Effective mass along ∇z from the ground state's density, in a hexagonal lattice with space group P31c

In the infinite continuum, H = −∇² + (∇²√ρ)/√ρ has ground state √ρ, where

ρ = 1 − 0.25 C₁ − 0.1 C₂
C₁ = [sin x − sin y − sin(x − y)] sin z
C₂ = sin(2x − y + 2z) − sin(x − 2y − 2z) − sin(x + y − 2z)

The coordinates are the phases of the reciprocal basis vectors, in which ∇² = ∂x² + ∂x∂y + ∂y² + 0.5∂z². For small k along ∇z the lowest band is φ|k|². Bound φ = m/m*, which is also a mean-field condensate's superfluid fraction at this density.

Bounds are rounded outwards (lower ones down, upper ones up). Percentages come from the printed numbers.

For periodic u, the state √ρ exp(iκ(z + u)) has energy κ²J, where J = ⟨ρ|∇(z + u)|²⟩ is a mean over the cell. The best u is exact to order κ², so φ = min J/0.5. Subdividing the cell proves 0.17 ≤ ρ ≤ 1.83, so φ ≥ 0.17. By Cauchy–Schwarz, any conserved current also gives a lower bound. A uniform one gives φ ≥ 1/⟨1/ρ⟩ ≥ 0.92, and straight streamlines (Leggett) the mean of each line's harmonic mean, φ ≥ 0.92. At fixed z, ρ averages to 1, so no u(z) improves on φ ≤ 1.

Any u has a residual r = ∇·ρ∇(z + u), and correcting it would lower J by exactly ⟨r (−∇·ρ∇)⁻¹ r⟩. Replacing ρ there by its extremes puts the minimum between J − R/0.17 and J − R/1.83, where R = ⟨r (−∇²)⁻¹ r⟩. These 15 waves are needed, with −∇²f = tf:

wave | t | mean square
f₁ = [sin x − sin y − sin(x − y)] cos z | 1.5 | 3/4
f₂ = cos(2x − y + 2z) + cos(x − 2y − 2z) + cos(x + y − 2z) | 5 | 3/2
f₃ = [sin x − sin y − sin(x − y)] sin z | 1.5 | 3/4
f₄ = sin 2z | 2 | 1/2
f₅ = [cos x + cos y + cos(x − y)] sin 2z | 3 | 3/4
f₆ = [sin 2x − sin 2y − sin(2x − 2y)] sin z | 4.5 | 3/4
f₇ = sin(2x − y + 2z) − sin(x − 2y − 2z) − sin(x + y − 2z) | 5 | 3/2
f₈ = sin(2x − y − 2z) − sin(x − 2y + 2z) − sin(x + y + 2z) | 5 | 3/2
f₉ = [sin x − sin y − sin(x − y)] sin 3z | 5.5 | 3/4
f₁₀ = [cos 2x + cos 2y + cos(2x − 2y)] sin 2z | 6 | 3/4
f₁₁ = cos(3x − 2y + z) − cos(3x − y + z) − cos(2x − 3y − z) + cos(2x + y − z) + cos(x − 3y − z) − cos(x + 2y − z) | 7.5 | 3
f₁₂ = [sin 2x − sin 2y − sin(2x − 2y)] sin 3z | 8.5 | 3/4
f₁₃ = sin(2x − y − 4z) − sin(x − 2y + 4z) − sin(x + y + 4z) | 11 | 3/2
f₁₄ = cos(3x − 2y + 3z) − cos(3x − y + 3z) − cos(2x − 3y − 3z) + cos(2x + y − 3z) + cos(x − 3y − 3z) − cos(x + 2y − 3z) | 11.5 | 3
f₁₅ = sin(4x − 2y + 4z) − sin(2x − 4y − 4z) − sin(2x + 2y − 4z) | 20 | 3/2

∇z·∇C₁ = 0.5 f₁ and ∇z·∇C₂ = f₂. So u = 0 has r = −0.125 f₁ − 0.1 f₂ and R = 0.125²×(3/4)/1.5 + 0.1²×(3/2)/5 ≈ 0.01081, giving 0.872 ≤ φ ≤ 0.989, which gains nothing from below. Next vary u in f₁ and f₂.

−∇·(C₁∇f₁) = (3/4) f₄ − (3/4) f₅ + (5/8) f₇ − (5/8) f₈ − (3/4) f₁₀
−∇·(C₂∇f₁) = −(1/2) f₃ − (1/4) f₆ + (1/2) f₉ + (1/2) f₁₁ − (5/4) f₁₂ + f₁₄
−∇·(C₁∇f₂) = −(5/4) f₃ + 2 f₆ + (9/4) f₉ − (11/8) f₁₁ − 3 f₁₂ + (15/8) f₁₄
−∇·(C₂∇f₂) = −(11/2) f₁₃ + 5 f₁₅

With coefficients c₁ and c₂, J = 0.5 + 0.1875 c₁ + 0.3 c₂ + 1.125 c₁² + 7.5 c₂². Near its minimum, u = −0.083 f₁ − 0.02 f₂ has J ≈ 0.48919 and
r = −0.0005 f₁ + 0.0104 f₃ − 0.0155625 f₄ + 0.0155625 f₅ − 0.007925 f₆ − 0.01296875 f₇ + 0.01296875 f₈ − 0.0154 f₉ + 0.0155625 f₁₀ + 0.002725 f₁₁ + 0.025375 f₁₂ + 0.011 f₁₃ − 0.017675 f₁₄ − 0.01 f₁₅.
Then R ≈ 0.000515 (its largest parts being 16% from f₁₄, 12% from f₅ and 12% from f₄), so 0.9723 ≤ φ ≤ 0.9779. The best u has the symmetry of ∇z·∇ρ, and all such waves up to a cutoff give:

symmetrized waves in u | J/0.5 ≤ | φ ≥ | φ ≤ | width/(1 − φ) | time
16 with t ≤ 5 | 0.9778 | 0.9747 | 0.9775 | 12% | 1 ms
37 with t ≤ 9 | 0.9775 | 0.9759 | 0.9774 | 6.6% | 5 ms
86 with t ≤ 17.5 | 0.97716 | 0.97696 | 0.97715 | 0.83% | 17 ms
195 with t ≤ 30 | 0.977119 | 0.977100 | 0.977118 | 0.079% | 3 ms
407 with t ≤ 49.5 | 0.9771144 | 0.9771131 | 0.9771142 | 0.0048% | 26 ms

So 1.0234218 ≤ m*/m ≤ 1.0234230. Second order in ρ − 1 gives 1 − 0.01081/0.5, which is provably too high, by about 5.5% of 1 − φ. Along ∇x, φ lies in [0.9786, 0.9788], so that direction is lighter.

Changing the modulation gives:

ρ | second order | certified φ
1 − 0.125 C₁ − 0.05 C₂ | 0.9946 | [0.9945, 0.9946]
1 − 0.1 C₂ | 0.9940 | [0.9939, 0.9940]
1 − 0.25 C₁ | 0.9844 | [0.9837, 0.9838]